Raising a lower bound a few operators at a time: two C–O σ bonds and two lone pairs of the molecule C=C1OCO1 with its C4–O5 bond stretched to 1.60 Å

The molecule C₃H₄O₂ (SMILES C=C1OCO1, with its heavy atoms numbered from the left), with its C4–O5 bond stretched from 1.41 to 1.60 Å. Bond lengths in Å: C2–O5 1.38. We keep 8 electrons in 6 localized RHF/6-31G* orbitals, and freeze the other 30. Filled in the mean field: 1 = σ(C2–O5), 2 = sp(O3), 3 = σ(C4–O5), 4 = p(O5). Empty: 5 = σ*(C4–O5), 6 = σ*(C2–O5).

Let a_p and b_p remove an up and a down electron from orbital p, and E_pq = a_p†a_q + b_p†b_q. Then H = Σ h_pq E_pq + ½ Σ (pq|rs) (E_pq E_rs − δ_qr E_ps) is defined by these rounded integrals, with h_pq = h_qp and (pq|rs) = (qp|rs) = (rs|pq). Any others are set to zero. That can drop small repulsion integrals, apart from their mean field, which we add to h. With that and the rounding, this H is only a model of the active space. Energies are in millihartree.
h11 = −4689, h22 = −3196, h33 = −4268, h44 = −4097, h55 = −3128, h66 = −3274, h12 = 43, h13 = −360, h15 = 50, h16 = 529, h23 = 43, h25 = 47, h26 = 60, h35 = 610, h36 = 44, h56 = −10
(11|11) = 848, (11|22) = 259, (11|33) = 559, (11|44) = 641, (11|55) = 453, (11|66) = 720, (22|22) = 889, (22|33) = 255, (22|44) = 221, (22|55) = 279, (22|66) = 276, (33|33) = 735, (33|44) = 602, (33|55) = 608, (33|66) = 494, (44|44) = 736, (44|55) = 484, (44|66) = 561, (55|55) = 606, (55|66) = 410, (66|66) = 686
(13|13) = 36, (14|14) = 60, (15|15) = 19, (16|16) = 181, (34|34) = 42, (35|35) = 171, (36|36) = 20, (45|45) = 18, (46|46) = 26, (56|56) = 13
(11|13) = 33, (11|15) = −10, (11|16) = −82, (11|25) = −12, (11|26) = −24, (11|35) = −144, (11|36) = −22, (22|12) = 11, (22|13) = 16, (22|16) = 31, (22|23) = 14, (22|25) = 44, (22|26) = 40, (22|35) = 32, (22|56) = 8, (33|13) = 49, (33|15) = −24, (33|16) = −123, (33|25) = −23, (33|26) = −13, (33|35) = −94, (33|36) = −16, (44|13) = 24, (44|16) = −155, (44|25) = −16, (44|26) = −17, (44|35) = −169, (44|56) = −8, (55|13) = 27, (55|15) = −18, (55|16) = −89, (55|23) = −8, (55|25) = −19, (55|36) = −8, (66|13) = 19, (66|16) = −19, (66|25) = −8, (66|26) = −21, (66|35) = −121, (66|36) = −17
(12|16) = −8, (13|15) = −23, (13|16) = −8, (13|36) = −21, (13|56) = 17, (14|34) = 21, (14|45) = −9, (14|46) = −27, (15|36) = 16, (15|56) = −13, (16|35) = 73, (23|35) = −9, (34|45) = −23, (34|46) = −8, (36|56) = −14

E₀ is the lowest energy of this finite-basis H for 8 electrons with total spin 0. ⟨H⟩ is linear in the moments γ_pq = ⟨E_pq⟩ and Γ(pq|rs) = ⟨E_pq E_rs⟩ − δ_qr γ_ps, the spin-free one- and two-electron reduced density matrices (RDMs). As H is real, we can take the state to be real, with γ_pq = γ_qp and Γ(pq|rs) = Γ(rs|pq) = Γ(qp|sr). Minimizing ⟨H⟩ over all values of the moments that meet a chosen set of necessary conditions is a semidefinite program, and gives a lower bound (the variational 2-RDM method, or bootstrap).

Our operators are the excitations E_pq, the triplet excitations M_pq = √6 b_p†a_q, the singlet pairs S_pq = b_q a_p + b_p a_q, the triplet pairs T_pq = √6 a_q a_p, the hole pairs S† and T†, and c_p = √2 a_p and c†. The square roots only clear fractions. Averaging a state over all directions of its spin leaves γ and Γ unchanged, so we always do so, for trial states too. Then γ and Γ determine the averages of our operators' products. Normal ordering gives
⟨E_pq†E_rs⟩ = δ_pr γ_qs + Γ(qp|rs)
⟨M_pq†M_rs⟩ = 3δ_pr γ_qs − Γ(qp|rs) − 2Γ(qs|rp)
⟨S_pq†S_rs⟩ = Γ(pr|qs) + Γ(ps|qr)
For holes, add 2δ_pq w_rs + 2δ_rs w_pq − δ_ps w_rq − δ_rq w_ps to each Γ(pq|rs), where w = δ − γ.

The N-representability conditions that we impose are:
- Sum rules, two for the number of electrons and one for the total spin: Σ γ_pp = 8, Σ_r Γ(pq|rr) = 7γ_pq and Σ_r Γ(pr|rq) = −2γ_pq.
- Box bounds: 0 ≤ γ_pp ≤ 2, 0 ≤ Γ(pp|qq) ≤ 4, and any other γ is within ±1 and Γ within ±2.
- ⟨A†A⟩ ≥ 0 for each single operator A above.
- The square O†O has ⟨O†O⟩ ≥ 0 for every real combination O of the operators in a chosen basis, so that their moment matrix ⟨A†B⟩ is positive semidefinite. It has a block for each type of operator, and the constant 1 counts as type E. Complete blocks give the P (S, T), Q (S†, T†) and G (E, M) conditions.

This H is small enough to diagonalize, so we do that first. To make a trial state, we take the main kets of the exact lowest state, and optimize and round their amplitudes. This trial state, which we don't normalize, gives an upper bound. In its kets, pq creates the singlet pair a_p†b_q† + a_q†b_p†, and pp creates a_p†b_p†.
ψ = 500|11 22 33 44⟩ − 60|11 22 44 55⟩ − 39|22 33 44 66⟩ − 9|16 22 35 44⟩ + 8|11 22 35 44⟩ − 8|13 22 44 55⟩ − 7|11 22 33 66⟩ + 7|13 22 44 56⟩ − 6|11 22 33 55⟩ − 5|22 33 44 55⟩ + 5|22 44 55 66⟩ − 4|11 22 44 66⟩ − 4|13 22 44 66⟩ + 3|11 22 44 56⟩ − 3|15 22 33 44⟩ + 2|16 22 44 55⟩
Its energy is U ≈ −19462.731, and its correlation energy, counted from its first ket, is 43. The orbitals hold 1.98, 2.00, 1.97, 2.00, 0.03 and 0.02 electrons. By the gap we mean U minus the lower bound, and by a gain or loss a rise or fall of the lower bound. We also solve with complete blocks beforehand, and use that bound and E₀ to judge our progress and decide when to stop.

We start with the operators that come nearest to annihilating ψ, those whose ⟨A†A⟩ in ψ is under 0.1 times its average over all states with this number and spin:
Block E: all but the constant, E11, E22, E33, E44, E51, E52, E53, E54, E61, E62, E63 and E64
Block M: all but M51, M52, M53, M54, M61, M62, M63 and M64
Block S: S15, S16, S25, S26, S35, S36, S45, S46, S55, S56, S66
Block S†: all but S33†, S36†, S55†, S56† and S66†
Block T: all but T12, T13, T14, T23, T24 and T34
Block T†: all but T15†, T36† and T56†
Block c: c5, c6
Block c†: all but c5† and c6†
The bound is then −20654.

At each step we look for single operators or small groups that would rule out the current minimizer, and shortlist them, mainly by cheap estimates that use ψ. We try each candidate by solving again, and keep the one that raises the bound most per operator. Those that we show or work through are picked afterwards: the winner, and a sample that favours large gains and violations. Choices are made before rounding, and ties or very near ties are broken arbitrarily. Gains, losses and computed bounds follow from the rounded gaps, so a very small gain or loss shows as zero. Moments, matrix entries, weights and other diagnostics are each rounded from unrounded values, so they can disagree in the last digits, or show as zero when small. Numbers are computed in floating point unless they are called proved. Proved bounds are rounded outwards, and the windows between them come from the printed numbers, as do percentages. By the minimizer we mean the optimal moments, taken near their analytic centre if they aren't unique.

The dual solution is a certificate: it writes ⟨H⟩ as the bound plus nonnegative terms, such as weighted squares. A term's slack is its value in ψ, so the slacks add up to the gap and show where the bound, or ψ, falls short. In a tight certificate, an operator's square can therefore have a large weight only if the operator nearly annihilates ψ. A certificate's split into squares isn't unique, so squares that we quote in different places can come from different splits.

Step 1. The gap is 1191. We try 29 candidates.
Terms with most slack, taking at most one from each block: 181(2 + Γ(16|16)) has 334; 171(2 + Γ(35|35)) has 302.
The off-diagonal moments that lower the minimizer's energy most, relative to ψ, are γ16 = −1 (0.00 in ψ; coefficient 1058 in ⟨H⟩, counting every term with this moment), Γ(16|16) = −2 (−0.15 in ψ; coefficient 181 in ⟨H⟩) and Γ(35|35) = −2 (−0.24 in ψ; coefficient 171 in ⟨H⟩).
As a check, we then solve for each operator not yet in block E, with these gains: the constant → 8; E11 → 8; E22 → 8; E33 → 8; E44 → 8; E51 → 108; E52 → 6; E53 → 589; E54 → 41; E61 → 609; E62 → 6; E63 → 104; E64 → 53.
And for each not yet in block M: M51 → 296; M52 → 6; M53 → 420; M54 → 41; M61 → 443; M62 → 6; M63 → 293; M64 → 53.
And for each not yet in block S: S11 → 381; S12 → 8; S13 → 131; S14 → 4; S22 → 4; S23 → 4; S24 → 4; S33 → 353; S34 → 0; S44 → 87.
And for each not yet in block S†: S33† → 0; S36† → 0; S55† → 79; S56† → 135; S66† → 399.
And for each not yet in block T: T12 → 8; T13 → 4; T14 → 4; T23 → 4; T24 → 4; T34 → 0.
The best of these is also the best of our candidates. We keep E61, which moves an electron from σ(C2–O5) to σ*(C2–O5).

In tables, O combines the new operators, and perhaps some already in the basis, so that its square has a negative average at the minimizer.

Step 2. The gap is 582. We try 27 candidates, and show 8.
Terms with most slack: 171(2 + Γ(35|35)) has 302; 32(2 + Γ(15|36)) has 64.
Off the diagonal, the energy is lowered most by Γ(35|35) = −2 (−0.24 in ψ; coefficient 171 in ⟨H⟩), Γ(25|33) = 2 (0.00 in ψ; coefficient −46 in ⟨H⟩) and Γ(15|36) = −2 (0.01 in ψ; coefficient 32 in ⟨H⟩).
The minimizer has Γ(45|45) = −2 (−0.02 in ψ; coefficient 18 in ⟨H⟩), γ44 = 2.00, γ55 = 0.03, Γ(44|55) = 0.06 and Γ(45|54) = −0.03. For O = M45 − 0.6 M54,
⟨O†O⟩ = [3γ55 − 2Γ(44|55) − Γ(45|54)] + 0.36[3γ44 − 2Γ(44|55) − Γ(45|54)] + 3.6Γ(45|45) = 0.00 + 2.13 − 7.20 = −5.07, against 2.0 in ψ.
Adding M54 would constrain Γ(45|45), whose box-bound term has slack 36. It gains 39.
Other candidates:
add | O | ⟨O†O⟩ | in ψ | gain
E53 | E35 + 0.6 E53 | −1.6 | 0.46 | 318
M51 | M15 − 0.6 M51 | −5.1 | 2.0 | 113
M53 | M35 − 0.6 M53 | −5.1 | 1.4 | 360
S11 | S55 + 0.6 S11 | −3.4 | 1.4 | 44
S11, S33, S44 | S55 + 0.4 S11 + 0.4 S33 + 0.4 S44 | −7.7 | 1.5 | 461
S33 | S66 + 0.6 S33 | −3.4 | 1.4 | 329
S33, S44 | S66 + 0.5 S33 + 0.5 S44 | −6.0 | 1.9 | 415
We keep M53, which moves an electron from σ(C4–O5) to σ*(C4–O5) and flips its spin. To see why M35 and M53 go together, note that M35|11 22 44 55⟩ = −M53|11 22 33 44⟩. These kets have amplitudes −60 and 500 in ψ, so they cancel in M35 − 0.12 M53. Its square averages to 0.0031 in ψ, against 0.088 for M35 alone. The new certificate has M53 in the square of M35 − 0.33 M22 + 0.28 M16 − 0.25 M53 + …, with weight 116, and its cross terms with M53 supply all of the coefficient 171 of Γ(35|35) in ⟨H⟩.

Step 3. The gap is 221.6. We try 24 candidates, and show 8.
Off the diagonal, the energy is lowered most by Γ(46|46) = −2 (−0.03 in ψ; coefficient 26 in ⟨H⟩), Γ(16|35) = −0.42 (−0.10 in ψ; coefficient 146 in ⟨H⟩) and Γ(36|36) = −2 (−0.02 in ψ; coefficient 20 in ⟨H⟩).
The minimizer has Γ(36|36) = −2 (−0.02 in ψ; coefficient 20 in ⟨H⟩), γ33 = 1.91, γ66 = 0.05, Γ(33|66) = 0.09 and Γ(36|63) = −0.04. For O = M36 − 0.6 M63,
⟨O†O⟩ = [3γ66 − 2Γ(33|66) − Γ(36|63)] + 0.36[3γ33 − 2Γ(33|66) − Γ(36|63)] + 3.6Γ(36|36) = 0.01 + 2.01 − 7.20 = −5.18, against 2.1 in ψ.
Adding M63 would constrain Γ(36|36), whose box-bound term has slack 40. It gains 53.4.
Other candidates:
add | O | ⟨O†O⟩ | in ψ | gain
E51 | E15 + 0.6 E51 | −1.7 | 0.68 | 39.2
E64 | E46 + 0.6 E64 | −1.7 | 0.68 | 47.7
M51 | M15 − 0.6 M51 | −5.2 | 2.0 | 52.1
M64 | M46 − 0.6 M64 | −5.1 | 2.0 | 48.9
S44 | S66 + 0.6 S44 | −3.4 | 1.4 | 82.1
S55† | S44† + 0.6 S55† | −3.5 | 1.4 | 72.7
S66† | S44† + 0.6 S66† | −3.4 | 1.4 | 62.7
We keep S44, which takes a singlet pair from p(O5).

Step 4. The gap is 139.5. We try 24 candidates.
Slack in each block or other part of the certificate, leaving out any that rounds to zero: box bounds 78, E 36, M 18, S 6, S† 2.
Terms with most slack: 20(2 + Γ(36|36)) has 40; 19(2 + Γ(15|15)) has 38.
Off the diagonal, the energy is lowered most by Γ(16|35) = −0.44 (−0.10 in ψ; coefficient 146 in ⟨H⟩), Γ(36|36) = −2 (−0.02 in ψ; coefficient 20 in ⟨H⟩) and Γ(15|15) = −2 (−0.02 in ψ; coefficient 19 in ⟨H⟩).
As a check, we then solve for each operator not yet in block E, with these gains: the constant → 0.1; E11 → 0.1; E22 → 0.1; E33 → 0.1; E44 → 0.1; E51 → 38.9; E52 → 0.0; E53 → 31.6; E54 → 0.6; E62 → 0.0; E63 → 39.4; E64 → 0.1.
And for each not yet in block M: M51 → 51.6; M52 → 0.0; M54 → 2.0; M61 → 9.5; M62 → 0.0; M63 → 52.5; M64 → 0.2.
And for each not yet in block S: S11 → 45.0; S12 → 0.0; S13 → 6.3; S14 → 0.0; S22 → 0.0; S23 → 0.0; S24 → 0.0; S33 → 46.1; S34 → 0.0.
And for each not yet in block S†: S33† → 0.5; S36† → 0.1; S55† → 39.3; S56† → 5.9; S66† → 12.0.
And for each not yet in block T†: T15† → 1.2; T36† → 1.7; T56† → 1.1.
The same check in block T gives only gains that round to zero.
The best of these is also the best of our candidates. We keep M63, which moves an electron from σ(C4–O5) to σ*(C2–O5) and flips its spin. The new certificate has M63 in the square of M15 + 0.18 M36 + 0.12 M31 − 0.11 M63 + …, with weight 165, and its cross terms with M63 supply all of the coefficient 20 of Γ(36|36) in ⟨H⟩.

Step 5. The gap is 87.0. We try 25 candidates, and show 7.
Slack by part: box bounds 38, E 23, M 16, S 7, S† 3.
Terms with most slack: 19(2 + Γ(15|15)) has 38; the square of E16 + 0.42 E35 + 0.24 E61 + 0.05 E55 + … with weight 374 has 22.
(a) The minimizer has Γ(16|16) = −0.33 (−0.15 in ψ; coefficient 181 in ⟨H⟩), γ11 = 1.96, γ66 = 0.037, Γ(11|66) = 0.027 and Γ(16|61) = 0.02. For O = M16 − 0.2 M61,
⟨O†O⟩ = [3γ66 − 2Γ(11|66) − Γ(16|61)] + 0.04[3γ11 − 2Γ(11|66) − Γ(16|61)] + 1.2Γ(16|16) = 0.037 + 0.232 − 0.396 = −0.127, against 0.090 in ψ.
Adding M61 gains 8.5.
(b) The minimizer has Γ(15|15) = −2 (−0.02 in ψ; coefficient 19 in ⟨H⟩), γ55 = 0.08, Γ(11|55) = 0.12 and Γ(15|51) = −0.07. For O = M15 − 0.6 M51,
⟨O†O⟩ = [3γ55 − 2Γ(11|55) − Γ(15|51)] + 0.36[3γ11 − 2Γ(11|55) − Γ(15|51)] + 3.6Γ(15|15) = 0.07 + 2.06 − 7.20 = −5.07, against 2.0 in ψ.
Adding M51 would constrain Γ(15|15), whose box-bound term has slack 38. It gains 41.1.
(c) The minimizer has Γ(11|11) = 1.93 and Γ(55|55) = 0.07. For O = S55 + 0.6 S11,
⟨O†O⟩ = 2Γ(55|55) + 0.72Γ(11|11) + 2.4Γ(15|15) = 0.14 + 1.39 − 4.80 = −3.27, against 1.4 in ψ.
Adding S11 would constrain Γ(15|15), whose box-bound term has slack 38. It gains 47.1.
Gains from other candidates: E51 → 36.6; M54 → 4.1; S33 → 3.8; S55† → 41.3.
We keep S11, which takes a singlet pair from σ(C2–O5). Note that S66|22 33 44 66⟩ = S11|11 22 33 44⟩. These kets have amplitudes −39 and 500 in ψ, so they cancel in S66 + 0.078 S11. Its square averages to 0.0015 in ψ, against 0.026 for S66 alone. The new certificate has S11 in the square of S66 + 0.24 S55 + 0.17 S16 + 0.13 S11 + …, with weight 152, and its cross terms with S11 supply all of the coefficient 19 of Γ(15|15) in ⟨H⟩.

If a square averages to −v at the minimizer, forcing it up to zero should raise the bound by about kv²/2, where k is its stiffness. A new operator often gains more than that, since it allows other squares too. One extra solve gives the stiffness of every square: 1/k = gᵀ(∇²Φ)⁻¹g, where g is the gradient of that average with respect to the independent moments, and Φ = −μ Σ log det is the interior-point solver's barrier, summed over the blocks and scalar inequalities, at the central path's point with μ = gap/200. These estimates can be a poor guide, so we leave them out at steps where box bounds account for much of the gap, and out of a step's table, or its set of worked examples, if that has an estimate far above the gap.

Step 6. The gap is 39.9. We try 25 candidates, and show 6.
Off the diagonal, the energy is lowered most by Γ(16|35) = −0.36 (−0.10 in ψ; coefficient 146 in ⟨H⟩), Γ(16|44) = 0.08 (0.00 in ψ; coefficient −310 in ⟨H⟩), Γ(16|33) = 0.10 (0.00 in ψ; coefficient −246 in ⟨H⟩) and Γ(35|35) = −0.36 (−0.24 in ψ; coefficient 171 in ⟨H⟩).
The minimizer has Γ(45|45) = −0.32 (−0.02 in ψ; coefficient 18 in ⟨H⟩), γ44 = 1.99, γ55 = 0.082 and Γ(45|54) = −0.067. For O = E45 + 0.2 E54,
⟨O†O⟩ = [γ55 + Γ(45|54)] + 0.04[γ44 + Γ(45|54)] + 0.4Γ(45|45) = 0.015 + 0.077 − 0.128 = −0.036, against 0.070 in ψ.
Adding E54 would give the enlarged matrix the lowest eigenvalue −0.039, whose eigenvector's square has stiffness 540, which suggests a gain of 0.4. It gains 0.8.
Other candidates:
add | lowest eigenvector of the enlarged matrix | eigenvalue −v | eigenvector's square in ψ | k | kv²/2 | gain
E53 | 0.7 E16 + 0.7 E35 + 0.2 E53 + 0.2 E61 + … | −0.12 | 0.052 | 2800 | 20 | 20.6
M54 | M45 − 0.2 M54 − 0.05 M46 − 0.05 M34 + … | −0.16 | 0.14 | 110 | 1.4 | 2.5
S33 | S55 + 0.2 S33 + 0.2 S44 + 0.1 S66 + … | −0.11 | 0.12 | 430 | 2.6 | 3.8
S55† | 0.9 S44† + 0.3 S11† + 0.2 S55† − 0.1 S13† + … | −0.13 | 0.11 | 320 | 2.7 | 4.4
S56† | 0.7 S44† − 0.4 S13† + 0.4 S11† − 0.09 S56† + … | −0.0065 | 0.018 | 110 | <0.1 | 0.1
We keep E53, which moves an electron from σ(C4–O5) to σ*(C4–O5).

Step 7. The gap is 19.29. We try 28 candidates, and show 10.
Terms with most slack: the square of S66 + 0.73 S35 + 0.59 S55 − 0.26 S15 + … with weight 77 has 4.6; the square of M13 − 0.6 M15 − 0.41 M31 + 0.36 M35 + … with weight 43 has 3.5.
The minimizer has Γ(45|45) = −0.26 (−0.02 in ψ; coefficient 18 in ⟨H⟩). For A = S44† and B = S55†,
⟨A†A⟩ = 4 − 4γ44 + 2Γ(44|44) = 0.000
⟨A†B⟩ = 2Γ(45|45) = −0.53, ⟨B†B⟩ = 4 − 4γ55 + 2Γ(55|55) = 3.87
So O = A + 0.1B has ⟨O†O⟩ = −0.067, against 0.031 in ψ.
Adding S55† would give eigenvalue −0.086 and stiffness 410, so we expect 1.5. It gains 2.76.
Other candidates:
add | eigenvector | −v | in ψ | k | kv²/2 | gain
E11, E33 | 0.5 E33 − 0.5 E11 − 0.4 E66 + 0.3 E13 + … | −0.033 | 0.0049 | 4500 | 2.5 | 4.56
E63 | 0.8 E15 + 0.5 E36 − 0.4 E16 + 0.09 E63 + … | −0.015 | 0.016 | 5700 | 0.64 | 1.37
M54 | M45 − 0.2 M46 − 0.1 M54 − 0.04 M34 + … | −0.11 | 0.089 | 190 | 1.1 | 1.68
S13 | 0.7 S56 − 0.5 S55 − 0.4 S66 + 0.2 S13 + … | −0.043 | 0.074 | 970 | 0.90 | 1.66
S33 | 0.9 S55 + 0.3 S66 + 0.2 S33 + 0.1 S44 + … | −0.085 | 0.070 | 700 | 2.5 | 3.68
S33†, S55† | 0.7 S44† + 0.6 S33† + 0.2 S11† + 0.2 S55† + … | −0.16 | 0.056 | 200 | 2.6 | 7.55
S36† | 0.6 S44† − 0.4 S16† − 0.4 S36† − 0.4 S35† + … | −0.010 | 0.0071 | 2100 | 0.11 | 0.77
S66† | S11† + 0.2 S44† + 0.1 S16† + 0.1 S66† + … | −0.053 | 0.0088 | 3500 | 4.9 | 5.34
T15† | 0.8 T35† + 0.4 T15† − 0.4 T16† − 0.2 T25† + … | −0.011 | 0.0054 | 3300 | 0.20 | 0.56
We keep S66†, which puts a singlet pair into σ*(C2–O5). Note that S11†|22 33 44 66⟩ = S66†|11 22 33 44⟩. These kets have amplitudes −39 and 500 in ψ, so they cancel in S11† + 0.078 S66†. Its square averages to 0.00042 in ψ, against 0.025 for S11† alone. The new certificate has S66† in the square of S11† + 0.2 S16† + 0.16 S25† + 0.1 S66† + …, with weight 195, and its cross terms with S66† supply 75 of the coefficient 181 of Γ(16|16) in ⟨H⟩.

Step 8. The gap is 13.95. We try 25 candidates, and show 7.
The minimizer has Γ(15|15) = −0.13 (−0.02 in ψ; coefficient 19 in ⟨H⟩) and Γ(15|36) = −0.10 (0.01 in ψ; coefficient 32 in ⟨H⟩). For A = E15, B = E36 and C = E51,
⟨A†A⟩ = γ55 + Γ(15|51) = 0.005
⟨A†B⟩ = Γ(15|63) = −0.002, ⟨B†B⟩ = γ66 + Γ(36|63) = 0.005
⟨A†C⟩ = Γ(15|15) = −0.13, ⟨B†C⟩ = Γ(15|36) = −0.10, ⟨C†C⟩ = γ11 + Γ(15|51) = 1.93
So O = A + 0.8B + 0.1C has ⟨O†O⟩ = −0.018, against 0.018 in ψ.
Adding E51 would give eigenvalue −0.015 and stiffness 4700, so we expect 0.53. It gains 1.36.
Other candidates:
add | eigenvector | −v | in ψ | k | kv²/2 | gain
E33 | 0.7 E16 + 0.5 E35 − 0.3 E15 − 0.03 E33 + … | −0.0030 | 0.0046 | 24000 | 0.11 | 0.36
M54 | M45 − 0.1 M54 + 0.05 M14 − 0.04 M46 + … | −0.076 | 0.061 | 290 | 0.84 | 1.31
M61 | 0.7 M35 + 0.6 M16 − 0.1 M53 − 0.1 M61 + … | −0.052 | 0.025 | 360 | 0.49 | 1.86
S33 | 0.9 S55 + 0.3 S66 + 0.1 S33 + 0.1 S44 + … | −0.075 | 0.053 | 1100 | 3.1 | 3.84
S55† | 0.8 S44† + 0.5 S11† − 0.2 S13† + 0.1 S55† + … | −0.070 | 0.052 | 660 | 1.6 | 3.22
T15† | 0.9 T35† + 0.3 T15† − 0.3 T16† − 0.1 T25† + … | −0.0048 | 0.0040 | 7100 | 0.08 | 0.26
We keep S33, which takes a singlet pair from σ(C4–O5). Note that S55|11 22 44 55⟩ = S33|11 22 33 44⟩. These kets have amplitudes −60 and 500 in ψ, so they cancel in S55 + 0.12 S33. Its square averages to 0.0031 in ψ, against 0.060 for S55 alone. The new certificate has S33 in the square of S55 + 0.55 S35 + 0.39 S66 + 0.12 S33 + …, with weight 102, and its cross terms with S33 supply 48 of the coefficient 171 of Γ(35|35) in ⟨H⟩.

Step 9. The gap is 10.11. We try 29 candidates, and show 8.
Slack by part: E 2.2, M 5.4, S 1.1, S† 0.9, T 0.2, T† 0.3.
Terms with most slack: the square of M35 + 0.55 M16 − 0.43 M22 − 0.41 M33 + … with weight 44 has 2.2; the square of E16 + 0.82 E35 + 0.6 E56 + 0.43 E31 + … with weight 135 has 1.1; the square of S55 + 0.53 S66 + 0.53 S35 − 0.19 S15 + … with weight 95 has 0.9.
(a) The minimizer has Γ(15|36) = −0.11 (0.01 in ψ; coefficient 32 in ⟨H⟩) and Γ(35|35) = −0.258 (−0.236 in ψ; coefficient 171 in ⟨H⟩). For A = M35, B = M53 and C = M61,
⟨A†A⟩ = 3γ55 − 2Γ(33|55) − Γ(35|53) = 0.111
⟨A†B⟩ = −3Γ(35|35) = 0.774, ⟨B†B⟩ = 3γ33 − 2Γ(33|55) − Γ(35|53) = 5.86
⟨A†C⟩ = −2Γ(15|36) − Γ(16|35) = 0.34, ⟨B†C⟩ = −2Γ(13|56) − Γ(16|53) = 0.03, ⟨C†C⟩ = 3γ11 − 2Γ(11|66) − Γ(16|61) = 5.92
So O = A − 0.13B − 0.06C has ⟨O†O⟩ = −0.010, against 0.015 in ψ.
Adding M61 would give eigenvalue −0.061 and stiffness 410, so we expect 0.76. It gains 2.11.
(b) The minimizer has Γ(33|66) = 0.043 (0.028 in ψ) and Γ(15|36) = −0.11 (0.01 in ψ; coefficient 32 in ⟨H⟩). For A = M36, B = M13 and C = M51,
⟨A†A⟩ = 3γ66 − 2Γ(33|66) − Γ(36|63) = 0.013
⟨A†B⟩ = −3Γ(13|63) = −0.012, ⟨B†B⟩ = 3γ33 − 2Γ(11|33) − Γ(13|31) = 0.04
⟨A†C⟩ = −Γ(15|36) − 2Γ(16|35) = 0.37, ⟨B†C⟩ = −3Γ(13|15) = 0.00, ⟨C†C⟩ = 3γ11 − 2Γ(11|55) − Γ(15|51) = 5.82
So O = A + 0.2B − 0.06C has ⟨O†O⟩ = −0.014, against 0.0076 in ψ.
Adding M51 would give eigenvalue −0.027 and stiffness 85, so we expect 0.03. It gains 1.21.
(c) The minimizer has Γ(15|36) = −0.105 (0.01 in ψ; coefficient 32 in ⟨H⟩), Γ(11|33) = 3.89, Γ(13|31) = −1.93, Γ(16|35) = −0.130, Γ(55|66) = 0.020 and Γ(56|65) = −0.004. For O = S56 + 0.1 S13,
⟨O†O⟩ = [Γ(55|66) + Γ(56|65)] + 0.01[Γ(11|33) + Γ(13|31)] + 0.2[Γ(15|36) + Γ(16|35)] = 0.0160 + 0.0196 − 0.0470 = −0.0114, against 0.0060 in ψ.
Adding S13 would give eigenvalue −0.026 and stiffness 3800, so we expect 1.3. It gains 2.37.
Gains from other candidates: E33 → 0.92; E33 and E51 → 1.55; E33, E51 and E63 → 2.40; E51 → 0.50; T36† → 0.52.
We keep S13, which takes a singlet pair from σ(C2–O5) and σ(C4–O5). The new certificate has S13 in the square of S56 − 0.62 S55 − 0.34 S66 + 0.12 S13 + …, with weight 110, and its cross terms with S13 supply 26 of the coefficient 32 of Γ(15|36) in ⟨H⟩.

Step 10. The gap is 7.74. We try 25 candidates, and show 7.
add | eigenvector | −v | in ψ | k | kv²/2 | gain
E11 | 0.9 E35 + 0.3 E16 + 0.1 E25 − 0.05 E11 + … | −0.010 | 0.0074 | 15000 | 0.75 | 1.26
E22 | 0.9 E35 + 0.3 E16 + 0.1 E25 − 0.05 E22 + … | −0.010 | 0.0070 | 15000 | 0.75 | 1.21
E33 | 0.9 E35 + 0.4 E16 + 0.1 E53 − 0.05 E33 + … | −0.010 | 0.0072 | 15000 | 0.75 | 1.24
E44 | 0.9 E35 + 0.3 E16 + 0.1 E53 − 0.05 E44 + … | −0.010 | 0.0074 | 14000 | 0.70 | 1.25
M61 | 0.7 M35 + 0.6 M16 + 0.2 M36 − 0.08 M61 + … | −0.023 | 0.011 | 88 | 0.02 | 0.70
S33†, S55† | 0.8 S33† + 0.5 S44† + 0.3 S11† + 0.2 S13† + … | −0.047 | 0.0035 | 270 | 0.30 | 2.04
T15† | 0.8 T35† + 0.4 T15† − 0.3 T16† − 0.1 T12† + … | −0.0089 | 0.0049 | 9000 | 0.36 | 0.81
We keep E11, which counts the electrons in σ(C2–O5).

Step 11. The gap is 6.48. We try 26 candidates, and show 9.
add | eigenvector | −v | in ψ | k | kv²/2 | gain
E33 | 0.5 E66 + 0.4 E11 − 0.4 E33 − 0.4 E13 + … | −0.012 | 0.0026 | 9700 | 0.70 | 1.20
E44 | 0.5 E36 + 0.4 E11 − 0.4 E44 + 0.4 E66 + … | −0.0025 | 0.0014 | 18000 | 0.06 | 0.14
E63 | 0.6 E36 + 0.6 E15 − 0.3 E16 + 0.03 E63 + … | −0.0016 | 0.0025 | 31000 | 0.04 | 0.05
M51 | 0.8 M36 + 0.3 M15 + 0.2 M16 − 0.05 M51 + … | −0.011 | 0.0054 | 17 | <0.01 | 0.23
M54 | 0.8 M45 + 0.4 M46 + 0.3 M41 − 0.03 M54 + … | −0.0039 | 0.0038 | 3900 | 0.03 | 0.05
M61 | 0.7 M35 + 0.7 M16 + 0.2 M36 − 0.08 M61 + … | −0.023 | 0.0065 | 78 | 0.02 | 0.70
S33† | 0.6 S44† + 0.4 S13† + 0.4 S11† + 0.4 S33† + … | −0.0079 | 0.0090 | 4800 | 0.15 | 0.27
S33†, S55† | 0.7 S33† + 0.5 S44† + 0.4 S11† + 0.2 S13† + … | −0.044 | 0.0027 | 53 | 0.05 | 1.38
T15† | 0.8 T35† + 0.4 T15† − 0.3 T16† − 0.2 T12† + … | −0.0077 | 0.0045 | 11000 | 0.33 | 0.69
We keep E33, which counts the electrons in σ(C4–O5). The sum E33 + E55 counts the electrons in σ(C4–O5) and σ*(C4–O5) together, and that number fluctuates much less than its parts: its variance is 0.0020 in ψ, against 0.060 for E33 alone. The new certificate has E33 in the square of E11 − 0.99 E33 + 0.98 E66 − 0.9 E55 + …, with weight 65.

Step 12. The gap is 5.28. We try 27 candidates.
Slack by part: E 1.5, M 2.1, S 1.2, S† 0.3, T† 0.2.
Terms with most slack: the square of M11 + 0.47 M66 + 0.35 M31 − 0.3 M13 + … with weight 86 has 0.9; the square of S55 + 0.79 S66 + 0.15 S35 + 0.14 S33 + … with weight 79 has 0.7.
Off the diagonal, the energy is lowered most by Γ(16|44) = 0.004 (−0.005 in ψ; coefficient −310 in ⟨H⟩), Γ(16|16) = −0.169 (−0.154 in ψ; coefficient 181 in ⟨H⟩) and Γ(25|33) = 0.04 (0.00 in ψ; coefficient −46 in ⟨H⟩).
As a check, we then solve for each operator not yet in block E, with these gains: the constant → 0.06; E22 → 0.08; E44 → 0.14; E51 → 0.24; E52 → 0.02; E54 → 0.01; E62 → 0.04; E63 → 0.15; E64 → 0.01.
And for each not yet in block M: M51 → 0.02; M52 → 0.01; M54 → 0.05; M61 → 0.95; M62 → 0.01; M64 → 0.04.
And for each not yet in block S: S12 → 0.04; S14 → 0.00; S22 → 0.00; S23 → 0.02; S24 → 0.00; S34 → 0.00.
And for each not yet in block S†: S33† → 0.52; S36† → 0.03; S55† → 0.40; S56† → 0.13.
And for each not yet in block T†: T15† → 0.14; T36† → 0.28; T56† → 0.02.
The best of these is also the best of our candidates. We keep M61, which moves an electron from σ(C2–O5) to σ*(C2–O5) and flips its spin. Note that M16|22 33 44 66⟩ = −M61|11 22 33 44⟩. These kets have amplitudes −39 and 500 in ψ, so they cancel in M16 − 0.078 M61. Its square averages to 0.0016 in ψ, against 0.038 for M16 alone.

Step 13. The gap is 4.33. We try 26 candidates, and show 8.
(a) The minimizer has Γ(15|51) = −0.037 (−0.032 in ψ; coefficient 19 in ⟨H⟩) and Γ(36|63) = −0.0174 (−0.0154 in ψ; coefficient 20 in ⟨H⟩). For A = E36, B = E15, C = E35 and D = E63,
⟨A†A⟩ = γ66 + Γ(36|63) = 0.00175
⟨A†B⟩ = Γ(15|63) = −0.00110, ⟨B†B⟩ = γ55 + Γ(15|51) = 0.00267
⟨A†C⟩ = γ56 + Γ(35|63) = −0.0020, ⟨B†C⟩ = Γ(15|53) = −0.0056, ⟨C†C⟩ = γ55 + Γ(35|53) = 0.038
⟨A†D⟩ = Γ(36|36) = −0.0408, ⟨B†D⟩ = Γ(15|36) = −0.009, ⟨C†D⟩ = Γ(35|36) = 0.013, ⟨D†D⟩ = γ33 + Γ(36|63) = 1.95
So O = A + 0.7B + 0.15C + 0.02D has ⟨O†O⟩ = −0.00043, against 0.00083 in ψ.
Adding E63 would give eigenvalue −0.0011 and stiffness 140000, so we expect 0.08. It gains 0.14.
(b) The minimizer has Γ(45|45) = −0.074 (−0.02 in ψ; coefficient 18 in ⟨H⟩), Γ(34|34) = −0.007 (0.003 in ψ; coefficient 42 in ⟨H⟩), γ33 = 1.963, γ44 = 1.998, γ55 = 0.04, Γ(33|33) = 1.959, Γ(35|35) = −0.249, Γ(44|44) = 1.997 and Γ(55|55) = 0.04. For O = S33† + S44† + 0.2 S55†,
⟨O†O⟩ = [4 − 4γ33 + 2Γ(33|33)] + [4 − 4γ44 + 2Γ(44|44)] + 0.04[4 − 4γ55 + 2Γ(55|55)] + 4Γ(34|34) + 0.8Γ(35|35) + 0.8Γ(45|45) = 0.066 + 0.002 + 0.157 − 0.028 − 0.199 − 0.059 = −0.061, against 0.021 in ψ.
Adding S33† and S55† would give eigenvalue −0.052 and stiffness 41, so we expect 0.06. They gain 1.89, and separately they gain 0.69 and 0.46.
Gains from other candidates: E44 → 0.07; E54 → 0.03; M54 and M64 → 0.13; S33† → 0.69; S56† → 0.06; T36† → 0.12.
We keep S33† and S55†.

Step 14. The gap is 2.442. We try 21 candidates, and show 8.
Slack by part: E 1.42, M 0.53, S 0.17, S† 0.17, T† 0.15.
Terms with most slack: the square of E35 + 0.79 E16 − 0.71 E11 + 0.69 E33 + … with weight 105 has 0.5; the square of M66 + 0.92 M11 − 0.56 M16 − 0.38 M21 + … with weight 37 has 0.34.
add | eigenvector | −v | in ψ | k | kv²/2 | gain
E51 | 0.8 E35 + 0.5 E16 − 0.2 E36 − 0.03 E51 + … | −0.0016 | 0.0012 | 210000 | 0.27 | 0.430
M51 | 0.7 M35 + 0.6 M16 − 0.4 M36 + 0.04 M51 + … | −0.0054 | 0.0025 | 12000 | 0.17 | 0.291
M62 | 0.9 M16 + 0.2 M35 − 0.1 M66 − 0.005 M62 + … | −0.00015 | 0.00086 | 1200 | <0.001 | 0.010
M64 | 0.9 M46 + 0.2 M43 + 0.2 M45 − 0.022 M64 + … | −0.0021 | 0.0028 | 6000 | 0.013 | 0.031
S12 | S66 + 0.2 S16 + 0.1 S56 + 0.011 S12 + … | −0.00022 | 0.00090 | 100000 | 0.002 | 0.012
S36† | 0.8 S44† − 0.3 S36† − 0.3 S16† + 0.2 S23† + … | −0.0034 | 0.0030 | 4400 | 0.025 | 0.052
S56† | 0.6 S13† + 0.5 S44† − 0.5 S11† + 0.06 S56† + … | −0.0044 | 0.0019 | 750 | 0.007 | 0.102
T15† | 0.9 T16† + 0.3 T25† − 0.3 T15† − 0.1 T13† + … | −0.0013 | 0.0036 | 37000 | 0.031 | 0.061
We keep E51, which moves an electron from σ(C2–O5) to σ*(C4–O5).

Step 15. The gap is 2.012. We try 20 candidates, and show 6.
add | eigenvector | −v | in ψ | k | kv²/2 | gain
E63 | 0.5 E35 + 0.5 E16 − 0.4 E36 − 0.018 E63 + … | −0.00064 | 0.0012 | 270000 | 0.055 | 0.132
E64 | 0.9 E46 + 0.3 E41 + 0.2 E43 + 0.02 E64 + … | −0.00049 | 0.00075 | 52000 | 0.006 | 0.027
M51 | 0.7 M35 + 0.5 M16 − 0.4 M36 + 0.03 M51 + … | −0.0030 | 0.0011 | 13000 | 0.059 | 0.141
S36† | 0.9 S44† − 0.3 S36† − 0.2 S16† + 0.2 S23† + … | −0.0026 | 0.0024 | 5000 | 0.017 | 0.041
T15† | 0.7 T16† + 0.6 T25† − 0.2 T15† + 0.2 T12† + … | −0.00058 | 0.0025 | 33000 | 0.006 | 0.018
T36† | 0.9 T16† + 0.3 T23† + 0.2 T36† + 0.1 T25† + … | −0.0017 | 0.0018 | 43000 | 0.062 | 0.091
We keep M51, which moves an electron from σ(C2–O5) to σ*(C4–O5) and flips its spin.

With 16 operators added, the bound is −19464.602 and the gap is 1.871. We stop here, because little is left to gain in this way.

To judge what completing one block would gain, we can add up kv²/2 over the negative eigenvectors that it would have at the last minimizer:
block | lowest eigenvalue | Σ kv²/2 | gain
E | −0.00073 | 0.012 | 0.226
M | −0.0019 | 0.012 | 0.048
S | −0.00028 | 0.003 | 0.014
S† | −0.0030 | 0.005 | 0.072
T | 0.0023 | 0 | 0.000
T† | −0.0014 | 0.048 | 0.119
Completing every block, which gives all of P, Q and G, would leave a gap of 1.455. Adding the T1 and T2 conditions as well, ⟨O†O + OO†⟩ ≥ 0 for every cubic O, would leave 0.184.

To see which of the first 14 choices still matter, we take each out of the final basis in turn:
operators | gain when added | loss if removed now
E61 | 609 | 16.43
M53 | 360 | 2.09
S44 | 82.1 | 0.175
M63 | 52.5 | 0.071
S11 | 47.1 | 0.321
E53 | 20.6 | 25.29
S66† | 5.34 | 1.54
S33 | 3.84 | 0.491
S13 | 2.37 | 0.094
E11 | 1.26 | 1.79
E33 | 1.20 | 1.77
M61 | 0.95 | 1.67
S33†, S55† | 1.89 | 2.13
E51 | 0.430 | 0.280

The sum-of-squares certificate for the conditions that we chose, rounded to rational numbers and verified in exact arithmetic, proves E₀ ≥ −19464.603. These are some of its main squares:
weight | operator | slack
568 | E16 + 0.16 E35 + 0.13 E21 + 0.09 E61 + … | 0.24
348 | E35 + 0.12 E53 + 0.11 E55 − 0.08 E11 + … | 0.17
112 | M11 + 0.98 M66 + 0.6 M22 + 0.6 M55 + … | 0.10
82 | E11 − E33 + 0.9 E66 − 0.88 E55 + … | 0.41
72 | M35 − 0.34 M55 + 0.3 M16 + 0.2 M21 + … | 0.04
46 | S11† + 0.64 S33† + 0.47 S13† − 0.41 S26† + … | 0.03
Since E16 takes an electron from the nearly empty σ*(C2–O5), it nearly annihilates ψ, and its square averages to only 0.017 there.

With the trial state, we have proved −19464.603 ≤ E₀ ≤ −19462.731, a window of 1.872, or 4.4% of ψ's correlation energy. Our earlier diagonalization gave E₀ ≈ −19462.913, so the lower bound is off by 1.690 and the upper by 0.182.